Three-index conditions on a few orbitals: the nitrite ion (NO₂⁻), (14e, 10o)

The model geometry is C2v, with these bond lengths in Å: each N–O 1.25. Angle: O1–N–O2 117°. H is the Coulomb Hamiltonian of 14 electrons in the 10 natural orbitals of a ¹A₁ CASSCF/STO-3G solution, with 5 inner orbitals (3 a₁, 2 b₂) kept full. This finite model is defined by its integrals in double precision, and its lower bounds say nothing about the continuum.

Orbitals (C2v labels; main atomic weights):
1 (a₁): in-plane π(N–O); O 2p 56%, N 2s 23%
2 (b₂): nonbonding; O 2p 94%
3 (a₁): σ(N–O); O 2p 54%, N 2s 43%
4 (a₁): σ(N–O); N 2p 52%, O 2p 48%
5 (b₂): σ(N–O); O 2p 65%, N 2p 35%
6 (b₁): π(N–O); N 2p 55%, O 2p 45%
7 (a₂): nonbonding π; O 2p 100%
8 (b₁): π*(N–O); O 2p 55%, N 2p 45%
9 (a₁): σ*(N–O); O 2p 41%, N 2p 26%, N 2s 24%
10 (b₂): σ*(N–O); N 2p 52%, O 2p 36%

The determinant Φ with occupations |2222222000⟩ lies at −201.1496 hartree. E is H's lowest singlet eigenvalue, in millihartree (mEh) from there, and −E will be called the correlation energy. On which orbitals must T1 and T2′ be imposed to mend the DQG lower bound?

Energy bounds are rounded outwards (lower ones down, upper ones up). The gaps and percentages that follow come from the printed numbers.

⟨H⟩ is linear in the one- and two-electron density matrices (the moments), so its minimum under conditions that every state obeys is a lower bound, here certified in interval arithmetic. The minimizing moments are called the optimum. With annihilators a, occupations n = a†a and their total N, ⟨B†B⟩ ≥ 0 for any linear combination B of monomials aa (D), a†a† (Q) or a†a (G). For aaa (T1) or a†aa (T2), the three-electron terms cancel in ⟨B†B + BB†⟩ ≥ 0. T2′ is ⟨B†B + CC†⟩ ≥ 0, where C is of type a†aa and B adds single annihilators to it. The moments are spin-invariant, and obey the sum rules ⟨X(N − 14)⟩ = ⟨XS_z⟩ = 0 for X = 1 or a†a.

Full CI (1,294 ¹A₁ functions) gives a state Ψ with the leading weights |2222222000⟩ 0.885, |2222220200⟩ 0.043, |2222121110⟩ 0.011, |2221221101⟩ 0.0085, |2222202200⟩ 0.0079, |2222112101⟩ 0.0069 and occupations 1.997, 1.994, 1.990, 1.969, 1.964, 1.963, 1.881, 0.160, 0.043, 0.039. Ψ proves E ≤ −180.967 and is numerically exact, so a lower bound's gap to that is its own slack. DQG gives E ≥ −202.2 in 0.5 s, a gap of 21.233 mEh, or 12% of the correlation energy.

Restricted to k orbitals, T1 and T2′ are matrices with one row for each operator, or k(2k² − k + 1) spin-adapted rows. The DQG optimum, with (uncertified) occupations 1.995, 1.988, 1.983, 1.957, 1.958, 1.956, 1.868, 0.201, 0.049, 0.047, violates them by over 10⁻⁵ on 1 of the 45 pairs, 17 of the 120 triples and 91 of the 210 quadruples of orbitals. An eigenvalue is the least value of a condition's mean square over B with coefficients of norm 1. Each line below adds the conditions on one of the most violated sets to DQG, or on all sets of a size at once, as separate matrices.
orbitals | rows | lowest eigenvalue | E ≥ | DQG gap closed
{7,9} | 14 | −0.00012 | −202.2 | 0%
{6,7,9} | 48 | −0.0025 | −202.1 | 0.5%
{6,7,10} | 48 | −0.0016 | −202.1 | 0.5%
{5,7,9} | 48 | −0.0016 | −202.2 | 0%
{4,5,9,10} | 116 | −0.0058 | −201.1 | 5.2%
{6,7,9,10} | 116 | −0.0058 | −201.8 | 1.9%
{5,6,7,9} | 116 | −0.0032 | −202.1 | 0.5%
{6,7,8,9} | 116 | −0.0031 | −202.1 | 0.5%
all pairs | 630 | – | −202.2 | 0%
all triples | 5760 | – | −202.1 | 0.5%

Now grow the best of those quadruples, 4, 5 [σ(N–O)] and 9, 10 [σ*(N–O)], by adding each time the orbital that exposes the lowest eigenvalue. The DQG optimum violates T1 on the set. Take B₁ = a₁₀↑a₄↓a₄↑, B₂ = a₉↓a₅↑a₄↑ and B₃ = a₁₀↑a₅↓a₅↑ (braces are anticommutators).
rounded mean of | Ψ | DQG
{B₁†, B₁} = n₄↑n₄↓n₁₀↑ + (1−n₄↑)(1−n₄↓)(1−n₁₀↑) = 1 − n₄↑ − n₄↓ − n₁₀↑ + n₄↑n₄↓ + n₄↑n₁₀↑ + n₄↓n₁₀↑ | 0.0121 | 0.0137
{B₂†, B₂} = n₄↑n₅↑n₉↓ + (1−n₄↑)(1−n₅↑)(1−n₉↓) | 0.0141 | 0.0118
{B₃†, B₃} = n₅↑n₅↓n₁₀↑ + (1−n₅↑)(1−n₅↓)(1−n₁₀↑) | 0.0118 | 0.0085
{B₁†, B₂} = [n₄↑ + (1−n₄↑)]a†₄↓a†₁₀↑a₉↓a₅↑ = a†₄↓a†₁₀↑a₉↓a₅↑ | −0.0033 | −0.0033
{B₁†, B₃} = [n₁₀↑ + (1−n₁₀↑)]a†₄↑a†₄↓a₅↓a₅↑ = a†₄↑a†₄↓a₅↓a₅↑ | 0.0035 | 0.0042
{B₂†, B₃} = −[n₅↑ + (1−n₅↑)]a†₄↑a†₉↓a₁₀↑a₅↓ = −a†₄↑a†₉↓a₁₀↑a₅↓ | 0.0063 | 0.0089
For B = B₁ + 2B₂ − 2B₃, the last column gives ⟨B†B + BB†⟩ = 0.0137 + 4×0.0118 + 4×0.0085 − 4×0.0033 − 4×0.0042 − 8×0.0089 = −0.0063, against 0.0381 in Ψ.
The DQG optimum violates T2′ on the set. Take B₁ = a†₉↓a₁₀↑a₄↑ and B₂ = a†₉↓a₉↑a₅↑.
rounded mean of | Ψ | DQG
{B₁†, B₁} = n₄↑(1−n₉↓)n₁₀↑ + (1−n₄↑)n₉↓(1−n₁₀↑) = n₉↓ − n₄↑n₉↓ + n₄↑n₁₀↑ − n₉↓n₁₀↑ | 0.0117 | 0.0098
{B₂†, B₂} = n₅↑n₉↑(1−n₉↓) + (1−n₅↑)(1−n₉↑)n₉↓ | 0.0082 | 0.0029
{B₁†, B₂} = [(1−n₉↓) + n₉↓]a†₄↑a†₁₀↑a₉↑a₅↑ = a†₄↑a†₁₀↑a₉↑a₅↑ | −0.0064 | −0.0072
In the last column the cross term's size exceeds the Cauchy–Schwarz limit √(0.0098×0.0029) = 0.0053. For B = B₁ + 2B₂, ⟨B†B + BB†⟩ = 0.0098 + 4×0.0029 − 4×0.0072 = −0.0074, against 0.0189 in Ψ. With 116 rows on {4,5,9,10} (0.4 s), E ≥ −201.1: 5.2% of the DQG gap is closed.

Adding orbital 1, 2, 3, 6, 7 or 8 would expose an eigenvalue of −0.00084, −0.0016, −0.0032, −0.0012, −0.0030 or −0.0014, so 3 [σ(N–O)] is next. The previous optimum violates T1 on the enlarged set. Take B₁ = a₁₀↑a₅↑a₃↑, B₂ = a₁₀↑a₉↑a₅↑ and B₃ = a₁₀↑a₅↑a₄↑.
rounded mean of | Ψ | optimum
{B₁†, B₁} = n₃↑n₅↑n₁₀↑ + (1−n₃↑)(1−n₅↑)(1−n₁₀↑) = 1 − n₃↑ − n₅↑ − n₁₀↑ + n₃↑n₅↑ + n₃↑n₁₀↑ + n₅↑n₁₀↑ | 0.01046 | 0.00839
{B₂†, B₂} = n₅↑n₉↑n₁₀↑ + (1−n₅↑)(1−n₉↑)(1−n₁₀↑) | 0.00077 | 0.00235
{B₃†, B₃} = n₄↑n₅↑n₁₀↑ + (1−n₄↑)(1−n₅↑)(1−n₁₀↑) | 0.00370 | 0.00143
{B₁†, B₂} = −[n₅↑n₁₀↑ − (1−n₅↑)(1−n₁₀↑)]a†₃↑a₉↑ = (1 − n₅↑ − n₁₀↑)a†₃↑a₉↑ | −0.00056 | −0.00121
{B₁†, B₃} = [n₅↑n₁₀↑ − (1−n₅↑)(1−n₁₀↑)]a†₃↑a₄↑ = −(1 − n₅↑ − n₁₀↑)a†₃↑a₄↑ | 0.00197 | 0.00336
{B₂†, B₃} = −[n₅↑n₁₀↑ − (1−n₅↑)(1−n₁₀↑)]a†₉↑a₄↑ = (1 − n₅↑ − n₁₀↑)a†₉↑a₄↑ | −0.00021 | 0.00050
For B = B₁ + B₂ − 2B₃, the last column gives ⟨B†B + BB†⟩ = 0.00839 + 0.00235 + 4×0.00143 − 2×0.00121 − 4×0.00336 − 4×0.00050 = −0.00140, against 0.01787 in Ψ.
The previous optimum violates T2′ on the enlarged set. Take B₁ = a†₃↓a₁₀↑a₅↑, B₂ = a†₄↓a₉↑a₃↑ and B₃ = a†₃↓a₉↑a₃↑, with {B₁†, B₂} = 0.
rounded mean of | Ψ | optimum
{B₁†, B₁} = (1−n₃↓)n₅↑n₁₀↑ + n₃↓(1−n₅↑)(1−n₁₀↑) = n₃↓ − n₃↓n₅↑ − n₃↓n₁₀↑ + n₅↑n₁₀↑ | 0.01082 | 0.01108
{B₂†, B₂} = n₃↑(1−n₄↓)n₉↑ + (1−n₃↑)n₄↓(1−n₉↑) | 0.00569 | 0.00810
{B₃†, B₃} = n₃↑(1−n₃↓)n₉↑ + (1−n₃↑)n₃↓(1−n₉↑) | 0.00214 | 0.00302
{B₁†, B₃} = [(1−n₃↓) + n₃↓]a†₅↑a†₁₀↑a₉↑a₃↑ = a†₅↑a†₁₀↑a₉↑a₃↑ | 0.00178 | 0.00327
{B₂†, B₃} = −[n₃↑n₉↑ − (1−n₃↑)(1−n₉↑)]a†₃↓a₄↓ = (1 − n₃↑ − n₉↑)a†₃↓a₄↓ | 0.00196 | 0.00461
For B = B₁ + 2B₂ − 3B₃, the last column gives ⟨B†B + BB†⟩ = 0.01108 + 4×0.00810 + 9×0.00302 − 6×0.00327 − 12×0.00461 = −0.00428, against 0.01864 in Ψ. With 230 rows on {3,4,5,9,10} (0.7 s), E ≥ −199.90: 11% of the DQG gap is closed.

Adding orbital 1, 2, 6, 7 or 8 would expose an eigenvalue of −0.0018, −0.0028, −0.0014, −0.0034 or −0.0012, so 7 [nonbonding π] is next. The previous optimum violates T2′ on the enlarged set. Take B₁ = a†₉↓a₁₀↑a₄↑, B₂ = a†₇↓a₇↑a₅↑ and B₃ = a†₉↓a₉↑a₅↑, with {B₁†, B₂} = 0.
rounded mean of | Ψ | optimum
{B₁†, B₁} = n₄↑(1−n₉↓)n₁₀↑ + (1−n₄↑)n₉↓(1−n₁₀↑) = n₉↓ − n₄↑n₉↓ + n₄↑n₁₀↑ − n₉↓n₁₀↑ | 0.01174 | 0.01120
{B₂†, B₂} = n₅↑n₇↑(1−n₇↓) + (1−n₅↑)(1−n₇↑)n₇↓ | 0.01177 | 0.01056
{B₃†, B₃} = n₅↑n₉↑(1−n₉↓) + (1−n₅↑)(1−n₉↑)n₉↓ | 0.00822 | 0.00516
{B₁†, B₃} = [(1−n₉↓) + n₉↓]a†₄↑a†₁₀↑a₉↑a₅↑ = a†₄↑a†₁₀↑a₉↑a₅↑ | −0.00636 | −0.00652
{B₂†, B₃} = [n₅↑ + (1−n₅↑)]a†₇↑a†₉↓a₉↑a₇↓ = a†₇↑a†₉↓a₉↑a₇↓ | 0.00117 | 0.00418
For B = 3B₁ − 2B₂ + 5B₃, the last column gives ⟨B†B + BB†⟩ = 9×0.01120 + 4×0.01056 + 25×0.00516 − 30×0.00652 − 20×0.00418 = −0.00716, against 0.14404 in Ψ. With 402 rows on {3,4,5,7,9,10} (0.8 s), E ≥ −199.66: 12% of the DQG gap is closed.

Adding orbital 1, 2, 6 or 8 would expose an eigenvalue of −0.0018, −0.0029, −0.0072 or −0.0044, so 6 [π(N–O)] is next. The previous optimum violates T2′ on the enlarged set. Take B₁ = a†₇↓a₇↑a₅↑, B₂ = a†₉↓a₁₀↑a₄↑, B₃ = a†₆↓a₆↑a₅↑ and B₄ = a†₉↓a₉↑a₅↑, with {B₁†, B₂} = {B₂†, B₃} = 0.
rounded mean of | Ψ | optimum
{B₁†, B₁} = n₅↑n₇↑(1−n₇↓) + (1−n₅↑)(1−n₇↑)n₇↓ = n₇↓ + n₅↑n₇↑ − n₅↑n₇↓ − n₇↑n₇↓ | 0.01177 | 0.01216
{B₂†, B₂} = n₄↑(1−n₉↓)n₁₀↑ + (1−n₄↑)n₉↓(1−n₁₀↑) | 0.01174 | 0.01130
{B₃†, B₃} = n₅↑n₆↑(1−n₆↓) + (1−n₅↑)(1−n₆↑)n₆↓ | 0.00830 | 0.00675
{B₄†, B₄} = n₅↑n₉↑(1−n₉↓) + (1−n₅↑)(1−n₉↑)n₉↓ | 0.00822 | 0.00567
{B₁†, B₃} = [n₅↑ + (1−n₅↑)]a†₆↓a†₇↑a₇↓a₆↑ = a†₆↓a†₇↑a₇↓a₆↑ | −0.00185 | −0.00532
{B₁†, B₄} = [n₅↑ + (1−n₅↑)]a†₇↑a†₉↓a₉↑a₇↓ = a†₇↑a†₉↓a₉↑a₇↓ | 0.00117 | 0.00240
{B₂†, B₄} = [(1−n₉↓) + n₉↓]a†₄↑a†₁₀↑a₉↑a₅↑ = a†₄↑a†₁₀↑a₉↑a₅↑ | −0.00636 | −0.00658
{B₃†, B₄} = [n₅↑ + (1−n₅↑)]a†₆↑a†₉↓a₉↑a₆↓ = a†₆↑a†₉↓a₉↑a₆↓ | 0.00075 | 0.00206
For B = B₁ − B₂ + B₃ − 2B₄, the last column gives ⟨B†B + BB†⟩ = 0.01216 + 0.01130 + 0.00675 + 4×0.00567 − 2×0.00532 − 4×0.00240 − 4×0.00658 − 4×0.00206 = −0.00191, against 0.02787 in Ψ. With 644 rows on {3,4,5,6,7,9,10} (1.3 s), E ≥ −198.03: 20% of the DQG gap is closed.

Adding orbital 1, 2 or 8 would expose an eigenvalue of −0.0022, −0.0041 or −0.0078, so 8 [π*(N–O)] is next. With 968 rows on {3,4,5,6,7,8,9,10} (2.6 s), E ≥ −194.79: 35% of the DQG gap is closed.

Adding orbital 1 or 2 would expose an eigenvalue of −0.0040 or −0.0052, so 2 [nonbonding] is next. With 1,386 rows on {2,3,4,5,6,7,8,9,10} (4.9 s), E ≥ −189.67: 59% of the DQG gap is closed.

Orbital 1 [in-plane π(N–O)] comes last. With 1,910 rows on {1,2,3,4,5,6,7,8,9,10} (9.7 s), E ≥ −182.619: 92% of the DQG gap is closed, and 1.652 mEh (0.91% of the correlation energy) is left.

So 9 of the 10 orbitals, with 73% of the rows, bring 64% of what all 10 gain.